Lower bounds from smaller clusters, for charges (+4, −1, −1, −1) of masses (∞, 1, 1, 1) in a plane

Four point charges move in a continuous plane, with H = Σ pᵢ²/2mᵢ + Σᵢ<ⱼ qᵢqⱼ/rᵢⱼ and ħ = 1. Particles 1 to 4 have charges +4, −1, −1, −1 and masses ∞, 1, 1, 1. E is the bottom of the spectrum. No exclusion principle is imposed, as if identical particles were bosons or all had different internal states. Labels such as 12 name groups of particles. Bound E by splitting H.

Bounds are rounded outwards (lower ones down, upper ones up). Gaps, and percentages of them, come from the printed numbers.

If H is split into pieces, E is at least the sum of their ground energies. An attraction −g/r with kinetic energy νk²/2, where the momentum k is conjugate to the separation, has the ground energy −2g²/ν. An isolated pair has ν = 1/mᵢ + 1/mⱼ:
attracting pairs | g | ν | energy alone
12, 13, 14 | 4 | 1 | −32

Drop the repulsions (23, 24, 34) and divide each particle's kinetic energy equally among its attractions. Rounded down, the pairs get ν₁₂ = ν₁₃ = ν₁₄ = 1, so E ≥ −2[3 × 16/1] = −96.00. Letting each k mix in the other particles' momenta was found to gain under 2%.

A triple can also keep part of a repulsion. Each takes a positive part of the kinetic form, which fixes its three ν (rounded here, with their shares of the isolated values; the rest of each is spent in triples that lack that pair). Its energy is at least inf (hφ)/φ for its Hamiltonian h and any φ > 0 (Barta). Here log φ is a polynomial of 255 terms in compactified distances, and Bernstein expansions verify the infimum. With optimized shares:
123 (and likewise 124, 134): potential −2/r₁₂ − 2/r₁₃ + 1/r₂₃, with ν₁₂ = 0.4995 (50%), ν₁₃ = 0.4995 (50%), ν₂₃ = 0.9325 (47%). Its pair 12 alone would have −16.02, and the triple is above −23.832.
So E ≥ −3 × 23.832 ≥ −71.50.

From above, 200 correlated Gaussians give E ≤ −70.82, in ball arithmetic. Relative to that energy:
pieces | E ≥ | gap | seconds
pairs, equal shares | −96.00 | 36% | –
triples | −71.50 | 0.96% | 11
Thus −71.50 ≤ E ≤ −70.82, from the row for triples. Triples close 97% of the gap that pairs leave.

The rest is uncertified. The triples' own trial energies add up to −71.17, so up to about 49% of their gap comes from bounding them, and the rest from the splitting. With the repulsions dropped, the best triples would give about −96.0. In the Gaussian state the repulsion is 22.1 (23, 24, 34), or 88% of the pairs' gap of 25.18.

The relaxations' optimal ⟨1/r⟩, beside the Gaussian state's:
pairs | coupling | triples' optimum | Gaussians
12, 13, 14 | −4 | 14 | 13.6
23, 24, 34 | +1 | 7.1 | 7.37